Glauber dynamics of the Ising antiferromagnet in a field on the kagome lattice

Every site of the kagome lattice (each site has 4 neighbours) has a spin + or −. A configuration's weight has a factor 3/5 per bond with equal spins and 5 per +. At rate 1 each site is redrawn given the rest. Bound the generator's least nonzero decay rate Δ, for all large periodic systems whose sides are multiples of 6 cells.

All bounds and ranges are rounded outwards (lower limits down, upper ones up). The percentage width comes from the printed bounds.

Dobrushin's bound. A one-site difference between two coupled copies heals at rate 1. It spreads to a neighbour no faster than its influence, the total variation by which it changes that neighbour's law. So Δ ≥ 1 − Σ influence. Throughout, outside neighbours are treated as independent, even if shared or adjacent, which only adds cases. A site's law, as one neighbour (the partner) changes, with one row for each value of its odds:
other neighbours | odds +:− without the partner | P(+) if the partner is +, − | influence (decimals rounded up)
+++ | 27:25 | 81/206, 9/14 | 180/721
++− | 3:1 | 9/14, 5/6 | 4/21
+−− | 25:3 | 5/6, 125/134 | 20/201
−−− | 625:27 | 125/134, 3125/3206 | 0.0419
Here 1 − (4·180/721) gives Δ ≥ 1/721.

Pairs. Minus the generator is a sum H of projectors hₓ = 1 − (conditional average over site x), which commute unless adjacent, so H² ≥ H + Σ{h,h′} over bonds. Also {h,h′} ≥ −c(h + h′), with c the two sites' maximal correlation given the rest. The largest distinct values:
their odds without each other | joint weights | c²
27:25, 27:25 | [[729,1125], [1125,625]] | 810000²/(1854·1750·1854·1750) = 32400/519841
So the largest c equals the largest influence, and this gains nothing on Dobrushin.

The coefficient of h may depend on the other sites, which h leaves alone. An exact check shows {h,h′} + ah + a′h′ ≥ 0 with these a, listed by the site's odds without its partner, for partner +, −:
27:25 → 0.2, 0.31; 625:27 → 0.04, 0.2; 3:1 → 0.17, 0.31; 25:3 → 0.09, 0.26
Over its bonds, a site's a add up to 4·0.2 = 0.8 amid ++++; 0.31 + 3·0.17 = 0.82 amid +++−; 2·0.31 + 2·0.09 = 0.8 amid ++−−; 0.04 + 3·0.26 = 0.82 amid +−−−; 4·0.2 = 0.8 amid −−−−. The largest possible sum is 0.82, so Δ ≥ 0.18.

Clusters. A semidefinite program shares the products in H² among the bonds and the connected sets of k sites, so that each set's Σb{h,h′} + Σah is ≥ 0 for every boundary. Then Δ ≥ 1 − Σa, summed over the sets that contain a site.
k | shapes | boundary cases | Δ ≥ (each a constant) | Δ ≥ (each a depends on the neighbours) | unknowns in the latter | seconds
2 | 1 | 10 | 0.00138 | 0.211 | 8 | 0.02
3 | 2 | 50 | 0.508 | 0.557 | 37 | 0.1
4 | 2 | 136 | 0.513 | 0.561 | 68 | 2
5 | 4 | 517 | 0.537 | 0.576 | 154 | 50
Without the positive products of non-neighbours, k = 5 gives 0.569.

Upper bound. Δ ≤ ⟨H²⟩/⟨H⟩ for any test function. Take Σεₓuₓ, with u = 1, −1 on +, − and ε having phases in multiples of π/3 whose differences have mean cosine −1/2 (averaging over the pattern's symmetric images gives every such bond that mean). With dₓ = hₓuₓ, the ratio is 1 + 2Σ_bonds Re(ε*ε′)⟨dd′⟩/Σ_sites |ε|²⟨d²⟩. Each average lies between its extremes over all boundary conditions of a surrounding patch:
patch | ⟨d²⟩ | ⟨dd′⟩ | Δ ≤
7 sites (0.02 s) | 0.643 to 0.896 | 0.108 to 0.203 | 0.759
10 sites (0.02 s) | 0.657 to 0.858 | 0.113 to 0.185 | 0.737
14 sites (0.04 s) | 0.685 to 0.793 | 0.118 to 0.166 | 0.703
20 sites (1 s) | 0.721 to 0.78 | 0.127 to 0.152 | 0.675
Per cell, the last is 1 + (−6·0.127)/(3·0.78). So 0.576 ≤ Δ ≤ 0.675, a width of 15% of the upper bound.